He⁺ in a spherical cavity with a harmonic potential and a Neumann wall: local-energy bounds

In atomic units, H = −½∇² − 2/r + 0.00125r² acts in the 3D continuum region r < 10, with ∂ψ/∂r = 0 at r = 10. Bound E, the lowest level with ℓ = 3, from both sides. Levels are counted within that sector.

Bounds are rounded outwards (lower ones down, upper ones up). Gaps come from the printed numbers.

Put r = 10x and write the radial function as r³ f(x). On 0 < x < 1,
  Hf = [−x f″ − 8f′ − (40 − 25x³)f]/(200x).
The boundary condition is f′(1) = −3f(1). If f > 0 inside, E lies between the extremes of the local energy e = Hf/f (Barta). For e to stay finite, f needs f′(0) = −5f(0) (the cusp).

For f = a₀ + a₁x + a₂x² that means 5a₀ + a₁ = 0 and 3a₀ + 4a₁ + 5a₂ = 0, so f = 5 − 25x + 17x². It has a zero between 0 and 1/2, since f(1/2) = −13/4, and gives no bound.

Degree 7 allows:
  f = 167 − 835x + 1970x² − 2846x³ + 2700x⁴ − 1655x⁵ + 595x⁶ − 95x⁷,
  f′ = −835 + 3940x − 8538x² + 10800x³ − 8275x⁴ + 3570x⁵ − 665x⁶,
  f″ = 3940 − 17076x + 32400x² − 33100x³ + 17850x⁴ − 3990x⁵,
  200x·Hf = −2060x + 6580x² − 785x³ − 29575x⁴ + 69040x⁵ − 85640x⁶ + 71300x⁷ − 41375x⁸ + 14875x⁹ − 2375x¹⁰,
  e = (−412 + 1316x − 157x² − 5915x³ + 13808x⁴ − 17128x⁵ + 14260x⁶ − 8275x⁷ + 2975x⁸ − 475x⁹)/(6680 − 33400x + 78800x² − 113840x³ + 108000x⁴ − 66200x⁵ + 23800x⁶ − 3800x⁷).
Expand both polynomials in x^j(1 − x)^(9 − j):
j | numerator | denominator | ratio
0 | −412 | 6680 | −0.0617
1 | −2392 | 26720 | −0.0895
2 | −4461 | 52080 | −0.0857
3 | −4774 | 63680 | −0.0750
4 | −3195 | 51040 | −0.0626
5 | −2100 | 27880 | −0.0753
6 | −879 | 10920 | −0.0805
7 | −189 | 2880 | −0.0656
8 | −36 | 480 | −0.0750
9 | −3 | 40 | −0.0750
The denominators are positive, so f has no other zero and e is a weighted mean of the ratios. Rows 1 and 0, rounded outwards, prove −0.0896 ≤ E ≤ −0.0616. Subdivision sharpens that to −0.0796 ≤ E ≤ −0.0616, with e least near x = 0.32.

The next level in the sector is Δ ≈ 0.141 higher. Polynomials fitted to flatten e about a numerical solution's energy, checked exactly, give:
degree | lower | upper | gap/Δ | seconds
4 | −0.37 | 0.05 | 3.0 | 0.007
6 | −0.088 | −0.059 | 0.21 | 0.01
8 | −0.0748 | −0.0736 | 0.0085 | 0.01
10 | −0.074229 | −0.074199 | 2.1e-4 | 0.02
13 | −0.074214464 | −0.074214370 | 6.7e-7 | 0.02

At E ≈ −0.07421 the eigenfunction's series begins 1 − 5x + 11.9x² − 18.4x³ + 21.3x⁴ − 20.8x⁵, and f/167 begins 1 − 5x + 11.8x² − 17.0x³ + 16.2x⁴ − 9.91x⁵. The printed f of degree 7 has ⟨r⟩ ≈ 7.205, against 7.176 for the eigenfunction (both uncertified). Its bounds are 0.13 Δ apart, while its mean energy is only 8.5e-5 Δ above E (from unrounded values).

Local-energy bounds on the lowest level at four values of ℓ:
ℓ | lower | upper
0 | −1.99907 | −1.99906
1 | −0.49088 | −0.49087
2 | −0.19222 | −0.19221
3 | −0.07422 | −0.07421
So E lies above the lowest levels of ℓ = 0, 1 and 2.